Is the ground state in a magnetic field rotationally symmetric?

(a) A particle in the plane has H = −∇² − BL + B²r²/4 + v, with L its angular momentum, B = 2 and v = r²/2 − 2r. Let E(m) be its lowest energy with L = m. Without a field the ground state has m = 0. Prove or refute that it still has.
(b) As in (a), with v = r²/2 − 4r.
(c) As in (a), with v = r²/2 − 16r.

Bounds are rounded outwards (lower ones down, upper ones up). Differences and percentages come from the rounded numbers as printed.

(a) For ψ = rᵐe^(imθ)f(r) with m ≥ 0, f is a radial function in 2m + 2 dimensions with V = v + B²r²/4 − mB, and E(−m) = E(m) + 2mB.

For m = 3, V = 3r²/2 − 2r − 6. The state f = e^(−a²r²/2) has ⟨rⁿ⁺²⟩/⟨rⁿ⟩ = (n + 8)/(2a²) and ⟨r⟩ = 35√π/(32a), and kinetic energy 4a². So ⟨H⟩ = 4a² + 6/a² − 35√π/(16a) − 6, which has a minimum near a = 1.00, and a = 1 gives E(3) ≤ 4 + 6 − 35√π/16 − 6 = 4 − 35√π/16 < 0.13.

For m = 0, V = 3r²/2 − 2r. For real W(r), integrating ‖ψ′ + Wψ‖² by parts gives H = A†A + U, with A = d/dr + W and U = V + div W − W², where div W = W′ + W/r (it is enough to treat ψ that vanish near r = 0). As A†A ≥ 0, E(0) ≥ inf U, and a number lies under U if the difference can be written with no negative term. With W = ar, U = (3/2 − a²)r² − 2r + 2a, and inf U is largest near a = 0.784. For W = 2r/3,
  div W = 4/3 and W² = 4r²/9
  U = 19r²/18 − 2r + 4/3
  U − 1/3 = 19r²/18 − 2r + 1 = (r − 1)² + r²/18 ≥ 0
so E(0) ≥ 1/3 > 0.33.

So the claim is false. Uncertified, the levels for m = 0 to 5 are 0.681, 0.323, 0.171, 0.120, 0.131 and 0.187. The proved E(0) − E(3) ≥ 0.33 − 0.13 = 0.2 is 36% of the numerical difference.

(b) For m = 5, V = 3r²/2 − 4r − 10. The state f = e^(−a²r²/2) has ⟨rⁿ⁺²⟩/⟨rⁿ⟩ = (n + 12)/(2a²) and ⟨r⟩ = 693√π/(512a), and kinetic energy 6a². So ⟨H⟩ = 6a² + 9/a² − 693√π/(128a) − 10, which has a minimum near a = 0.932, and a = 9/10 gives E(5) ≤ 243/50 + 100/9 − 385√π/64 − 10 < −4.69.

For m = 0, V = 3r²/2 − 4r. With W = ar, U = (3/2 − a²)r² − 4r + 2a, and inf U is largest near a = 0.432. For W = r/2,
  div W = 1 and W² = r²/4
  U = 5r²/4 − 4r + 1
  U + 11/5 = 5r²/4 − 4r + 16/5 = (5/4)(r − 8/5)² ≥ 0
so E(0) ≥ −11/5 = −2.2.

So the claim is false. Uncertified, the levels for m = 0 to 5 are −1.609, −2.722, −3.451, −3.988, −4.404 and −4.734. The proved E(0) − E(5) ≥ −2.2 + 4.69 = 2.49 is 80% of the numerical difference.

(c) For m = 5, V = 3r²/2 − 16r − 10. Take f = φ = r³² e^(−7r), so that f′/φ = 32/r − 7. Averaging over the normalized φ², ⟨rⁿ⁺¹⟩/⟨rⁿ⟩ = (n + 76)/14, so ⟨1/r²⟩ = 98/2775, ⟨1/r⟩ = 14/75, ⟨r⟩ = 38/7 and ⟨r²⟩ = 209/7. Then
  kinetic = ⟨49 − 448/r + 1024/r²⟩ = 49 − 6272/75 + 100352/2775 = 1421/925
  potential = ⟨3r²/2 − 16r − 10⟩ = 627/14 − 608/7 − 10 = −729/14
and E(5) ≤ 1421/925 − 729/14 < −50.53.

For m = 0, V = 3r²/2 − 16r. With W = ar, U = (3/2 − a²)r² − 16r + 2a, and inf U is largest near a = 0.0351. For W = r/6,
  div W = 1/3 and W² = r²/36
  U = 53r²/36 − 16r + 1/3
  U + 259/6 = 53r²/36 − 16r + 87/2 = (53/36)(r − 288/53)² + 3/106 ≥ 0
so E(0) ≥ −259/6 > −43.17.

So the claim is false. Uncertified, the levels for m = 0 to 5 are −41.451, −43.414, −45.304, −47.123, −48.871 and −50.552. The proved E(0) − E(5) ≥ −43.17 + 50.53 = 7.36 is 81% of the numerical difference.